Temple's inequality for a sextic potential on the line

A particle on the line has H = −d²/dx² + V with V = x⁶/5 (ħ²/2m = 1). E₀ is its lowest energy. Enclose E₀ from the mean and variance of H in simple states, with a proved bound on the next level.

Bounds are rounded outwards (lower ones down, upper ones up). Gaps and percentages come from the rounded numbers as printed.

The ground state has no node, so work among even states. By symmetry all formulas are written for x > 0.

Let E₁ be the next level in this sector. The harmonic potential V₀ = 9x²/4 has levels eₙ = (3/2)(4n + 1). Since
  V − V₀ + 3 = x⁶/5 − 9x²/4 + 3 = (1/5)x²(x² − 15/8)² + (3/4)(x² − 2)² + 3x²/64 ≥ 0
min–max gives E₁ ≥ 15/2 − 3 = 9/2.

If E₁ ≥ ρ, then (H − E₀)(H − ρ) ≥ 0, so a state of mean energy η < ρ and variance σ² gives Temple's bounds η − σ²/(ρ − η) ≤ E₀ ≤ η. Take ρ = 9/2.

For ψ = φ = e^(−3x²/4), (H − 3/2)ψ = (x⁶/5 − 9x²/4)φ. Averaging over the normalized φ², ⟨xⁿ⁺²⟩/⟨xⁿ⟩ = (n + 1)/3, so ⟨x²⟩ = 1/3, ⟨x⁴⟩ = 1/3, ⟨x⁶⟩ = 5/9, ⟨x⁸⟩ = 35/27 and ⟨x¹²⟩ = 385/27. Then
  (ψ, (H − 3/2)ψ) = ⟨x⁶/5 − 9x²/4⟩ = 1/9 − 3/4 = −23/36
  ‖(H − 3/2)ψ‖² = ⟨x¹²/25 − 9x⁸/10 + 81x⁴/16⟩ = 77/135 − 7/6 + 27/16 = 2357/2160
so η = 3/2 − 23/36 = 31/36 and σ² = 2357/2160 − (23/36)² = 2213/3240. Thus E₀ ≥ 31/36 − (2213/3240)/(9/2 − 31/36) = 5293/7860 > 0.673.

So 0.673 ≤ E₀ ≤ 0.862, a gap of 25% of the zero-point energy. Numerically (uncertified) E₀ ≈ 0.7656. On the same scale the lower bound misses it by 12%, and the upper by 13%. With the numerical E₁ ≈ 6.068 for ρ, this state would give about 0.7299 (uncertified).